A sum of squares for the transverse-field Ising model on a bow tie

Each site has a spin ½ with Pauli matrices X, Y, Z, and a string is a product of these. Enclose the lowest eigenvalue E₀ of
  (a) H = 2Z₁Z₂ + 2Z₁Z₃ + 2Z₂Z₃ + 2Z₃Z₄ + 2Z₃Z₅ + 2Z₄Z₅ − X₁ − X₂ − X₃ − X₄ − X₅
  (b) H = 3Z₁Z₂ + Z₁Z₃ + Z₂Z₃ + Z₃Z₄ + Z₃Z₅ + 3Z₄Z₅ − 2X₁ − 2X₂ − 4X₃ − 2X₄ − 2X₅

Bounds are rounded outwards (lower ones down, upper ones up). Unless stated otherwise, percentages come from the rounded numbers as printed.

(a) Giving each term its own lowest eigenvalue, E₀ ≥ −17. The aim is to write the energy as a constant plus squares A†A, whose means cannot be negative. H is unchanged by the site permutations (1 4 2 5) and (1 2). Average the ground state over the group that these generate, and write ≃ between operators that then have equal means. Then H ≃ 4Z₁Z₂ + 8Z₁Z₃ − 4X₁ − X₃. In A†A, two strings with real coefficients leave a cross term only if they commute, and a relative factor i reverses that. Take
  A₁ = 4 − Z₄Z₅ − 6X₃ + 2iY₁Z₃ + 2iY₂Z₃ + 3iY₃Z₄ + 3iY₃Z₅
    A₁†A₁ = 79 + 10Z₄Z₅ − 48X₃ + 12X₃Z₄Z₅ − 24Y₁Y₃ − 24Y₂Y₃ + 36Z₃Z₄ + 36Z₃Z₅ + 8Y₁Y₂ ≃ 79 + 10Z₁Z₂ − 48X₃ + 12Z₁Z₂X₃ − 48Y₁Y₃ + 72Z₁Z₃ + 8Y₁Y₂
  A₂ = 16 + 3Z₃Z₄ + 10Z₃Z₅ + 9Z₄Z₅ − 12X₅ + 4iZ₃Y₄ − 2iY₃Z₅
    A₂†A₂ = 610 + 276Z₃Z₄ + 374Z₃Z₅ + 348Z₄Z₅ − 384X₅ − 72Z₃Z₄X₅ + 24X₄ − 12X₃Z₄Z₅ − 40X₃ + 72Z₃X₄Z₅ + 48Y₃Y₅ ≃ 610 + 650Z₁Z₃ + 348Z₁Z₂ − 360X₁ − 12Z₁Z₂X₃ − 40X₃ + 48Y₁Y₃
Let W = A₁†A₁ + A₂†A₂, and compare it with the energy term by term:
operator | coefficient in W | in 90H
Z₁Z₂ | 10 + 348 = 358 | 360
Z₁Z₃ | 72 + 650 = 722 | 720
X₁ | −360 | −360
X₃ | −48 − 40 = −88 | −90
Z₁Z₂X₃ | 12 − 12 = 0 | 0
Y₁Y₃ | −48 + 48 = 0 | 0
Y₁Y₂ | 8 | 0
1 | 79 + 610 = 689 | 0
So 90H ≃ W − 689 + 2Z₁Z₂ − 2Z₁Z₃ − 2X₃ − 8Y₁Y₂. As ⟨W⟩ ≥ 0 and no string's mean exceeds 1 in size, E₀ ≥ (−689 − 2 − 2 − 2 − 8)/90 = −703/90 ≥ −7.8112.

For an upper bound, start from the state with X₁ = X₂ = X₃ = X₄ = X₅ = 1. With c = cos θ and s = sin θ, U = exp(iθG/2) has U†PU = cP + i·sPG if P anticommutes with G. Apply U in turn for
  G = Z₁Y₂, c₁ = 21/29, s₁ = −20/29
  G = Y₃Z₄, c₂ = 21/29, s₂ = −20/29
  G = Y₁Z₃, c₃ = 15/17, s₃ = −8/17
  G = Y₄Z₅, c₄ = 15/17, s₄ = −8/17
Only products of the fixed strings have nonzero means in the starting state, so ⟨Z₁Z₂⟩ = s₁c₃ = −300/493, ⟨Z₁Z₃⟩ = c₁s₃ = −168/493, ⟨Z₂Z₃⟩ = ⟨Z₃Z₅⟩ = 0, ⟨Z₃Z₄⟩ = s₂c₄ = −300/493, ⟨Z₄Z₅⟩ = c₂s₄ = −168/493, ⟨X₁⟩ = c₁c₃ = 315/493, ⟨X₂⟩ = c₁ = 21/29, ⟨X₃⟩ = c₂c₃ = 315/493, ⟨X₄⟩ = c₂c₄ = 315/493, ⟨X₅⟩ = c₄ = 15/17. This gives ⟨H⟩ = 2·(−300/493) + 2·(−168/493) + 2·(−300/493) + 2·(−168/493) − 315/493 − 21/29 − 315/493 − 315/493 − 15/17 = −3609/493 ≤ −7.3204.

Hence −7.8112 ≤ E₀ ≤ −7.3204, a gap of 6.7% of the trial energy's depth below the spectrum's mean (at 0). Numerically (uncertified) E₀ ≈ −7.6234, so the upper bound has 62% of the slack. Of the unrounded lower bound's slack in the ground state, in shares rounded to add up, the squares in turn hold 11%, 34%, and the leftover terms 55%.

(b) Term by term, E₀ ≥ −22. Average as before. Then H ≃ 6Z₁Z₂ + 4Z₁Z₃ − 8X₁ − 4X₃. Take
  A₁ = 4 − 4X₃ + iZ₁Y₃ + iZ₃Y₅
    A₁†A₁ = 34 − 32X₃ + 8Z₁Z₃ − 8Y₃Y₅ ≃ 34 − 32X₃ + 8Z₁Z₃ − 8Y₁Y₃
  A₂ = 10 + 2Z₃Z₄ + 6Z₄Z₅ − 8X₄ − iY₃Z₄
    A₂†A₂ = 205 + 40Z₃Z₄ + 120Z₄Z₅ − 160X₄ + 24Z₃Z₅ − 4X₃ + 16Y₃Y₄ ≃ 205 + 64Z₁Z₃ + 120Z₁Z₂ − 160X₁ − 4X₃ + 16Y₁Y₃
Let W = 2A₁†A₁ + A₂†A₂:
operator | in W | in 20H
Z₁Z₂ | 120 | 120
Z₁Z₃ | 2·8 + 64 = 80 | 80
X₁ | −160 | −160
X₃ | 2·(−32) − 4 = −68 | −80
Y₁Y₃ | 2·(−8) + 16 = 0 | 0
1 | 2·34 + 205 = 273 | 0
So 20H ≃ W − 273 − 12X₃. Thus E₀ ≥ (−273 − 12)/20 = −57/4 = −14.25.

For an upper bound, take these blocks side by side (unnormalized, with Z = 1 on ↑):
  |↑↑⟩ + 2|↑↓⟩ + 2|↓↑⟩ + |↓↓⟩ on sites 1 and 2, with ⟨X₁⟩ = ⟨X₂⟩ = 4/5, ⟨Z₁⟩ = ⟨Z₂⟩ = 0, ⟨Z₁Z₂⟩ = −3/5
  |↑⟩ + |↓⟩ on site 3, with ⟨X₃⟩ = 1, ⟨Z₃⟩ = 0
  |↑↑⟩ + 2|↑↓⟩ + 2|↓↑⟩ + |↓↓⟩ on sites 4 and 5, with ⟨X₄⟩ = ⟨X₅⟩ = 4/5, ⟨Z₄⟩ = ⟨Z₅⟩ = 0, ⟨Z₄Z₅⟩ = −3/5
A term's mean is the product of its parts' means in the blocks. This gives ⟨H⟩ = 3·(−3/5) + 3·(−3/5) − 2·(4/5) − 2·(4/5) − 4 − 2·(4/5) − 2·(4/5) = −14.

Hence −14.25 ≤ E₀ ≤ −14, a gap of 1.8% of the trial energy's depth below the spectrum's mean (at 0). Numerically E₀ ≈ −14.1020, so the lower bound has 59% of the slack. The squares hold 81%, 14%, and the leftover terms 5%.